Choosing operators to bound an observable: 3 electrons in 5 orbitals of Mg₄⁻ as a straight chain with spacing 3.05 Å

Mg₄⁻, as a straight chain with spacing 3.05 Å. It lies along z. We keep 3 electrons in 5 localized ROHF/6-31G orbitals of the doublet, and freeze the other 46. Filled in the mean field: 1 = σ(Mg2–Mg3–Mg4). Half filled: 2 = πx(Mg2–Mg3). Empty: 3 = py(Mg3), 4 = σ(Mg2–Mg3), 5 = σ*(Mg2–Mg3).

Let a_p and b_p remove an up and a down electron from orbital p, and E_pq = a_p†a_q + b_p†b_q. Then H = Σ h_pq E_pq + ½ Σ (pq|rs) (E_pq E_rs − δ_qr E_ps) is defined by these rounded integrals, with h_pq = h_qp and (pq|rs) = (qp|rs) = (rs|pq). Any others are set to zero. That can drop small repulsion integrals, apart from their mean field, which we add to h. With that and the rounding, this H is only a model of the active space. Energies are in millihartree.
h11 = −588, h22 = −358, h33 = −411, h44 = −317, h55 = −121, h14 = 16, h15 = 18, h45 = 76
(11|11) = 265, (11|22) = 179, (11|33) = 252, (11|44) = 213, (11|55) = 227, (22|22) = 174, (22|33) = 171, (22|44) = 177, (22|55) = 188, (33|33) = 268, (33|44) = 198, (33|55) = 213, (44|44) = 223, (44|55) = 232, (55|55) = 262
(12|12) = 21, (13|13) = 52, (14|14) = 39, (15|15) = 23, (23|23) = 7, (24|24) = 7, (25|25) = 6, (34|34) = 10, (35|35) = 11, (45|45) = 43
(11|14) = −23, (11|15) = −12, (11|45) = −45, (22|14) = 9, (22|15) = −7, (33|14) = −18, (33|15) = −19, (33|45) = −39, (44|14) = 8, (44|15) = −2, (55|14) = 20, (55|15) = −13
(12|24) = 2, (12|25) = −2, (13|34) = −8, (13|35) = −12, (14|15) = −14, (14|45) = 25, (15|45) = 8, (34|35) = −5

E₀ is the lowest energy of this finite-basis H for 3 electrons with total spin 1/2. ⟨H⟩ is linear in the moments γ_pq = ⟨E_pq⟩ and Γ(pq|rs) = ⟨E_pq E_rs⟩ − δ_qr γ_ps, the spin-free one- and two-electron reduced density matrices (RDMs). As H is real, we can take the state to be real, with γ_pq = γ_qp and Γ(pq|rs) = Γ(rs|pq) = Γ(qp|sr). Minimizing ⟨H⟩ over all values of the moments that meet a chosen set of necessary conditions is a semidefinite program, and gives a lower bound (the variational 2-RDM method, or bootstrap).

Our operators are the excitations E_pq, the triplet excitations M_pq = √6 b_p†a_q, the singlet pairs S_pq = b_q a_p + b_p a_q, the triplet pairs T_pq = √6 a_q a_p, the hole pairs S† and T†, and c_p = √2 a_p and c†. The square roots only clear fractions. Averaging a state over all directions of its spin leaves γ and Γ unchanged, so we always do so, for trial states too. Then γ and Γ determine the averages of our operators' products. Normal ordering gives
⟨E_pq†E_rs⟩ = δ_pr γ_qs + Γ(qp|rs)
⟨M_pq†M_rs⟩ = 3δ_pr γ_qs − Γ(qp|rs) − 2Γ(qs|rp)
⟨S_pq†S_rs⟩ = Γ(pr|qs) + Γ(ps|qr)
⟨T_pq†T_rs⟩ = Γ(pr|qs) − Γ(ps|qr)
For holes, add 2δ_pq w_rs + 2δ_rs w_pq − δ_ps w_rq − δ_rq w_ps to each Γ(pq|rs), where w = δ − γ.

The N-representability conditions that we impose are:
- Sum rules, two for the number of electrons and one for the total spin: Σ γ_pp = 3, Σ_r Γ(pq|rr) = 2γ_pq and Σ Γ(pq|qp) = 0.
- Box bounds: 0 ≤ γ_pp ≤ 2, 0 ≤ Γ(pp|qq) ≤ 4, and any other γ is within ±1 and Γ within ±2.
- ⟨A†A⟩ ≥ 0 for each single operator A above.
- The square O†O has ⟨O†O⟩ ≥ 0 for every real combination O of the operators in a chosen basis, so that their moment matrix ⟨A†B⟩ is positive semidefinite. It has a block for each type of operator, and the constant 1 counts as type E. Complete blocks give the P (S, T), Q (S†, T†) and G (E, M) conditions.

This H is small enough to diagonalize, so we do that first. To make a trial state, we take the main kets of the exact lowest state, and optimize and round their amplitudes. This trial state, which we don't normalize, gives an upper bound. In its kets, pq creates the singlet pair a_p†b_q† + a_q†b_p†, pp creates a_p†b_p†, and a lone p creates a_p†.
ψ = 100|11 2⟩ − 14|33 2⟩ − 8|44 2⟩ + 3|45 2⟩ − 2|55 2⟩
Its energy is U ≈ −943.488, and its correlation energy, counted from its first ket, is 11.5. The orbitals hold 1.95, 1.00, 0.04, 0.01 and 0.00 electrons. By the gap we mean U minus the lower bound, and by a gain or loss a rise or fall of the lower bound. We also solve with complete blocks beforehand, and use that bound and E₀ to judge our progress and decide when to stop.

We want to bound X = 0.5Γ(33|33) in the lowest state with this number and spin. It is the probability that orbital 3 holds two electrons, and is 0.0191 in ψ. That lowest state has ⟨H⟩ ≤ U, so we add that to the conditions, and find the least and the greatest X that they allow. We start from the 69 operators that come nearest to annihilating ψ, add 2 by a greedy search for the energy's bound, and drop 34 that add little to it. That gives this basis:
Block E: E13, E33, E34, E35, E43, E53
Block M: M11, M14, M15, M33, M44, M45, M55
Block S: all but S23
Block S†: S11†, S14†, S22†
Block T: all but T12, T23 and T35

We first find the interval that complete blocks allow, so that we can stop if ours gets nearly as narrow. At each step we look for single operators or groups of up to three that would rule out the solution at either end, and shortlist them by cheap estimates that use ψ. We try each candidate by solving for both ends again, and keep the one that narrows the interval most per operator. Those that we show or work through are picked afterwards: the winner, the best for each end and for the energy, and a sample that favours the better ones. We give each with the lowest eigenvalue that its block would have at each end's solution, and with what it would gain for the energy's own lower bound. The ends are rounded outwards, and their rises and falls follow from the rounded ends. Choices are made before rounding, and ties or very near ties are broken arbitrarily. Gains, losses and computed bounds follow from the rounded gaps, so a very small gain or loss shows as zero. Moments, matrix entries, weights and other diagnostics are each rounded from unrounded values, so they can disagree in the last digits, or show as zero when small. Numbers are computed in floating point unless they are called proved. Proved bounds are also rounded outwards, and the proof rounds U up. By the minimizer we mean the optimal moments, taken near their analytic centre if they aren't unique.

Step 1. Now 0.002 ≤ X ≤ 0.155, and the gap is 8.05. We try 20 candidates, and show 7.
The solution with the least X has γ11 = 1.976 (1.945 in ψ) and Γ(14|41) = −0.022 (0.000 in ψ; coefficient 39 in ⟨H⟩, counting every term with this moment). For A = S14† and B = S15†,
⟨A†A⟩ = 2 − γ11 − γ44 + Γ(11|44) + Γ(14|41) = 0.0002
⟨A†B⟩ = −γ45 + Γ(11|45) + Γ(14|51) = 0.0092, ⟨B†B⟩ = 2 − γ11 − γ55 + Γ(11|55) + Γ(15|51) = 0.020
So O = A − 0.4B has ⟨O†O⟩ = −0.0040, against 0.044 in ψ.
add | eigenvalue at the least X | at the greatest | rise of the least X | fall of the greatest | gain for the energy
E11, E14, E22 | 0 | −0.12 | 0.000 | 0.016 | 0.48
E12, E52 | −0.0050 | −0.0058 | 0.000 | 0.001 | 0.13
E14, E22 | 0 | −0.063 | 0.000 | 0.005 | 0.07
E14, E41, E51 | −0.021 | −0.038 | 0.001 | 0.003 | 0.77
S15† | −0.0046 | −0.0016 | 0.000 | 0.000 | 0.06
S33† | −0.0070 | −0.45 | 0.000 | 0.082 | 3.49
S44† | −0.055 | −0.076 | 0.001 | 0.010 | 1.12
We keep S33†, which puts a singlet pair into py(Mg3).

Step 2. Now 0.0023 ≤ X ≤ 0.0724, and the gap is 4.56. We try 17 candidates, and show 8.
The solution with the greatest X has Γ(13|13) = −0.48 (−0.27 in ψ; coefficient 52 in ⟨H⟩) and Γ(11|11) = 1.87 (1.95 in ψ). For A = S11†, B = S33† and C = S44†,
⟨A†A⟩ = 4 − 4γ11 + 2Γ(11|11) = 0.257
⟨A†B⟩ = 2Γ(13|13) = −0.96, ⟨B†B⟩ = 4 − 4γ33 + 2Γ(33|33) = 3.70
⟨A†C⟩ = 2Γ(14|14) = −0.57, ⟨B†C⟩ = 2Γ(34|34) = 0.14, ⟨C†C⟩ = 4 − 4γ44 + 2Γ(44|44) = 3.89
So O = A + 0.3B + 0.1C has ⟨O†O⟩ = −0.053, against 0.12 in ψ.
add | at the least | at the greatest | rise | fall | energy
E14, E22, E41 | −0.019 | −0.033 | 0.0010 | 0.0034 | 0.44
M51 | −0.0015 | −0.0021 | 0.0000 | 0.0004 | 0.05
M54 | −0.0017 | −0.0056 | 0.0000 | 0.0008 | 0.04
S44† | −0.057 | −0.071 | 0.0022 | 0.0205 | 2.08
S45† | −0.0080 | −0.0093 | 0.0001 | 0.0025 | 0.28
S55† | −0.0027 | −0.0026 | 0.0000 | 0.0007 | 0.09
T12 | −0.0018 | −0.010 | 0.0000 | 0.0015 | 0.11
T35 | −0.0039 | −0.0059 | 0.0001 | 0.0003 | 0.03
We keep S44†, which puts a singlet pair into σ(Mg2–Mg3).

Step 3. Now 0.0045 ≤ X ≤ 0.0519, and the gap is 2.475. We try 15 candidates, and show 10.
The solution with the least X has Γ(12|24) = −0.117 (0.00 in ψ; coefficient 4 in ⟨H⟩), Γ(12|21) = −0.990 (−0.973 in ψ; coefficient 21 in ⟨H⟩), γ22 = 0.990 (1.000 in ψ) and Γ(24|42) = 0.01. For O = E12 + 0.1 E42,
⟨O†O⟩ = [γ22 + Γ(12|21)] + 0.01[γ22 + Γ(24|42)] + 0.2Γ(12|24) = 0.0000 + 0.0100 − 0.0234 = −0.0134, against 0.037 in ψ.
add | at the least | at the greatest | rise | fall | energy
E12, E42 | −0.013 | −0.017 | 0.0005 | 0.0014 | 0.295
M22, M41 | −0.027 | −0.041 | 0.0005 | 0.0051 | 0.568
M22, M41, M51 | −0.037 | −0.050 | 0.0018 | 0.0092 | 1.014
M51 | −0.0012 | −0.00048 | 0.0001 | 0.0001 | 0.015
M54 | −0.0019 | −0.0023 | 0.0000 | 0.0004 | 0.012
S15† | −0.0010 | −0.000011 | 0.0000 | 0.0000 | 0.003
S45† | −0.010 | −0.012 | 0.0009 | 0.0042 | 0.533
S55† | −0.0043 | −0.0041 | 0.0003 | 0.0015 | 0.191
T12 | −0.0061 | −0.012 | 0.0000 | 0.0013 | 0.120
T35 | −0.0048 | −0.0046 | 0.0001 | 0.0003 | 0.021
We keep S45†, which puts a singlet pair into σ(Mg2–Mg3) and σ*(Mg2–Mg3).

Step 4. Now 0.0054 ≤ X ≤ 0.0477, and the gap is 1.942. We try 14 candidates, and show 8.
The solution with the greatest X has Γ(12|24) = −0.13 (0.00 in ψ; coefficient 4 in ⟨H⟩), Γ(12|25) = 0.11 (0.00 in ψ; coefficient −4 in ⟨H⟩), Γ(12|21) = −0.987 (−0.973 in ψ; coefficient 21 in ⟨H⟩), γ22 = 0.987, Γ(24|42) = 0.01, Γ(24|52) = −0.01 and Γ(25|52) = 0.00. For O = E12 + 0.1 E42 − 0.1 E52,
⟨O†O⟩ = [γ22 + Γ(12|21)] + 0.01[γ22 + Γ(24|42)] + 0.01[γ22 + Γ(25|52)] + 0.2Γ(12|24) − 0.2Γ(12|25) − 0.02Γ(24|52) = 0.000 + 0.010 + 0.010 − 0.026 − 0.022 + 0.000 = −0.028, against 0.047 in ψ.
add | at the least | at the greatest | rise | fall | energy
E12, E42, E52 | −0.028 | −0.029 | 0.0013 | 0.0029 | 0.419
E31 | −0.0014 | −0.00046 | 0.0000 | 0.0001 | 0.059
M22 | −0.0054 | −0.016 | 0.0002 | 0.0027 | 0.214
M22, M41 | −0.030 | −0.039 | 0.0013 | 0.0061 | 0.643
M22, M41, M51 | −0.038 | −0.045 | 0.0028 | 0.0098 | 0.972
M41 | −0.0067 | −0.0089 | 0.0002 | 0.0009 | 0.051
T12 | −0.010 | −0.010 | 0.0001 | 0.0012 | 0.149
T35 | −0.0053 | −0.0032 | 0.0000 | 0.0002 | 0.019
We keep M22, M41 and M51.

Step 5. Now 0.0082 ≤ X ≤ 0.0379, and the gap is 0.970. We try 11 candidates, and show 8.
The solution with the least X has γ33 = 0.018 (0.038 in ψ). For A = M13, B = M43 and C = M31,
⟨A†A⟩ = 3γ33 − 2Γ(11|33) − Γ(13|31) = 0.0455
⟨A†B⟩ = −Γ(13|34) − 2Γ(14|33) = −0.009, ⟨B†B⟩ = 3γ33 − 2Γ(33|44) − Γ(34|43) = 0.05
⟨A†C⟩ = −3Γ(13|13) = 0.540, ⟨B†C⟩ = −3Γ(13|43) = 0.00, ⟨C†C⟩ = 3γ11 − 2Γ(11|33) − Γ(13|31) = 5.89
So O = A + 0.2B − 0.1C has ⟨O†O⟩ = −0.0052, against 0.014 in ψ.
add | at the least | at the greatest | rise | fall | energy
E12, E42 | −0.0044 | −0.0026 | 0.0002 | 0.0002 | 0.032
M13, M31, M43 | −0.0057 | 0 | 0.0001 | 0.0000 | 0.026
M34, M35, M43 | −0.0044 | −0.0035 | 0.0003 | 0.0005 | 0.061
M54 | −0.00040 | −0.0015 | 0.0000 | 0.0002 | 0.010
S15† | −0.000016 | −0.000022 | 0.0000 | 0.0000 | 0.001
S55† | −0.0048 | −0.0036 | 0.0013 | 0.0022 | 0.218
T12 | −0.000020 | −0.00024 | 0.0000 | 0.0000 | 0.000
T35 | −0.0018 | −0.0037 | 0.0000 | 0.0006 | 0.020
We keep S55†, which puts a singlet pair into σ*(Mg2–Mg3).

Step 6. Now 0.0095 ≤ X ≤ 0.0357, and the gap is 0.752. We try 10 candidates, and show 6.
The solution with the greatest X has Γ(14|33) = 0.008 (0.000 in ψ; coefficient −36 in ⟨H⟩) and Γ(13|34) = −0.004 (0.000 in ψ; coefficient −16 in ⟨H⟩). For A = T35, B = T13 and C = T34,
⟨A†A⟩ = Γ(33|55) − Γ(35|53) = 0
⟨A†B⟩ = Γ(13|35) − Γ(15|33) = −0.0019, ⟨B†B⟩ = Γ(11|33) − Γ(13|31) = 0.011
⟨A†C⟩ = Γ(33|45) − Γ(34|53) = −0.0026, ⟨B†C⟩ = Γ(13|34) − Γ(14|33) = −0.0120, ⟨C†C⟩ = Γ(33|44) − Γ(34|43) = 0.013
So O = A + 0.7B + 0.7C has ⟨O†O⟩ = −0.0063, against 0 in ψ.
add | at the least | at the greatest | rise | fall | energy
E12, E42 | −0.0042 | −0.0026 | 0.0002 | 0.0002 | 0.026
E12, E52 | −0.00093 | −0.0011 | 0.0000 | 0.0001 | 0.008
E31 | −0.0012 | −0.00011 | 0.0001 | 0.0000 | 0.014
M34, M35, M43 | −0.0030 | −0.0025 | 0.0002 | 0.0004 | 0.041
M54 | −0.00016 | −0.0010 | 0.0000 | 0.0001 | 0.004
T35 | −0.0014 | −0.0032 | 0.0000 | 0.0006 | 0.017
We keep T35, which takes a triplet pair from py(Mg3) and σ*(Mg2–Mg3).

Step 7. Now 0.0095 ≤ X ≤ 0.0351, and the gap is 0.735. We try 8 candidates.
The solution with the greatest X has Γ(12|21) = −0.9915 (−0.973 in ψ; coefficient 21 in ⟨H⟩), γ22 = 0.9915 (1.000 in ψ), Γ(12|24) = −0.050, Γ(12|25) = 0.028, Γ(24|42) = 0.01, Γ(24|52) = 0.00 and Γ(25|52) = 0.00. For O = E12 + 0.05 E42 − 0.03 E52,
⟨O†O⟩ = [γ22 + Γ(12|21)] + 0.0025[γ22 + Γ(24|42)] + 0.0009[γ22 + Γ(25|52)] + 0.1Γ(12|24) − 0.06Γ(12|25) − 0.003Γ(24|52) = 0.0000 + 0.0025 + 0.0009 − 0.0050 − 0.0017 + 0.0000 = −0.0033, against 0.031 in ψ.
add | at the least | at the greatest | rise | fall | energy
E12, E42 | −0.0041 | −0.0025 | 0.0002 | 0.0001 | 0.023
E12, E42, E52 | −0.0049 | −0.0033 | 0.0002 | 0.0002 | 0.028
E12, E52 | −0.00083 | −0.00078 | 0.0001 | 0.0000 | 0.006
E31 | −0.0011 | −0.00028 | 0.0001 | 0.0000 | 0.009
M34, M43, M53 | −0.0023 | −0.0031 | 0.0001 | 0.0000 | 0.009
M54 | −0.000061 | −0.00025 | 0.0000 | 0.0000 | 0.000
S15† | −0.000020 | −0.000032 | 0.0000 | 0.0000 | 0.001
T12 | 0 | −0.000041 | 0.0000 | 0.0000 | 0.000
We keep E12 and E42.

We have added 10 operators. We stop here, because little is left to gain in this way. A greedy search for the energy's bound, in which we allow larger groups, would have added the same ones.
basis | least X | greatest X | energy's gap
chosen for X | 0.0097 | 0.0350 | 0.712
complete | 0.0104 | 0.0340 | 0.617

For a proof, we bound H + fX from below with our basis, where 1/|f| is about the multiplier of the energy condition at each end. The certificates, rounded to rational numbers and verified in exact arithmetic, prove that in every state with this number and spin:
⟨H⟩ + 160X ≥ −941.929, so ⟨H⟩ ≤ −943.488 gives X ≥ 0.0097.
⟨H⟩ − 81X ≥ −946.317, so ⟨H⟩ ≤ −943.488 gives X ≤ 0.0350.
So we have proved 0.0097 ≤ X ≤ 0.0350 in the lowest state of this H with this number and spin. The exact state from our earlier diagonalization has X ≈ 0.0187.